Gap of an XYZ ferromagnet at its factorizing field on the stack of honeycomb layers

Spins ½ sit on the stack of honeycomb layers (each site has 3 in-plane bonds and 2 interlayer bonds). H sums a term h over the bonds: P + (1/2)Q, where P projects on |↑↑⟩ − 2|↓↓⟩ and Q on the singlet. Bound the least nonzero level Δ in the limit of large tori.

All bounds are rounded outwards (lower ones down, upper ones up). The percentage width comes from the printed bounds.

In Pauli matrices, h = 3/8 − (13/40)XX′ + (3/40)YY′ + (1/8)ZZ′ − (3/20)(Z + Z′). The two uniform products of |↑⟩ ± (√2/2)|↓⟩ have zero energy, and overlap by 1/3 per site.

Upper bounds. Call one ground state's spin 0 and the orthogonal spin 1. Then h gives 01 the energy 13/20 and 11 the energy 1/5, with amplitude 3/20 for 01 ↔ 10 and −√2/5 for 01 ↔ 11. Waves of a few flips become orthogonal to both ground states on large tori. One flip spread evenly over all sites costs 5 × 4/5 = 4. The normalized uniform waves of one flip, two on in-plane bonds and two on interlayer bonds have the matrix [[4,−2√3/5,−2√2/5], [−2√3/5,27/5,0], [−2√2/5,0,27/5]], whose lowest level gives Δ ≤ 3.57. The best one-flip Bloch wave found gives Δ ≤ 2.51. Allowing up to 4 moves away from one flip gains nothing in the first 3 digits.

Lower bounds come from H² ≥ γH. In H², products of disjoint bonds are ≥ 0, and adjacent ones obey {h,h′} ≥ −c(h + h′), with c set by the worse parity sector of three spins:
on ↓↑↑, ↑↓↑, ↑↑↓, ↓↓↓: h + h′ = [[9,−5,0,−8], [−5,10,−5,0], [0,−5,9,−8], [−8,0,−8,32]]/20, {h,h′} = [[40,−45,89,−168], [−45,50,−45,80], [89,−45,40,−168], [−168,80,−168,512]]/400, c = 49/180
Also (1/2)h ≤ h² ≤ h. So each bond is left with γ = 1/2 − 8 × 49/180 ≈ −1.7, which proves nothing.

Knabe's argument squares the star of bonds at each site, which counts each adjacent pair once and each h² twice. The star of 5 has gap ≥ 0.568. Then each bond is left with γ = 0.568 + 0.568 − 1, and Δ ≥ 0.136.
The squares of bonds have gap 9/10. Square each instead, correct the count of h², and pay c for the adjacent pairs left over. Then the weakest bonds, the in-plane ones, are left with γ = 2 × 0.9 − 1 − 4 × 49/180 ≈ −0.29, which proves nothing.

A semidefinite program instead splits H² − γH, sharing out its nearby products and each P and Q among clusters so that every cluster's operator is ≥ 0:
clusters added | shapes so far | unknown weights | Δ ≥ | seconds
three connected sites | 3 | 8 | fails (≈ −1.5) | 0.02
a site with its neighbours and all their mutual bonds | 4 | 15 | 0.423 | 0.07
loops of 4 and 6 sites | 6 | 27 | 1.16 | 0.1
all connected sets of 4 | 16 | 90 | 1.16 | 0.2
all connected sets of 5 | 46 | 449 | 1.31 | 0.9
two loops with a common bond, up to 7 sites | 48 | 477 | 1.97 | 0.8
Without the products of disjoint bonds, the last row would give 0.423.

So 1.97 ≤ Δ ≤ 2.51, a width of 22% of the upper bound.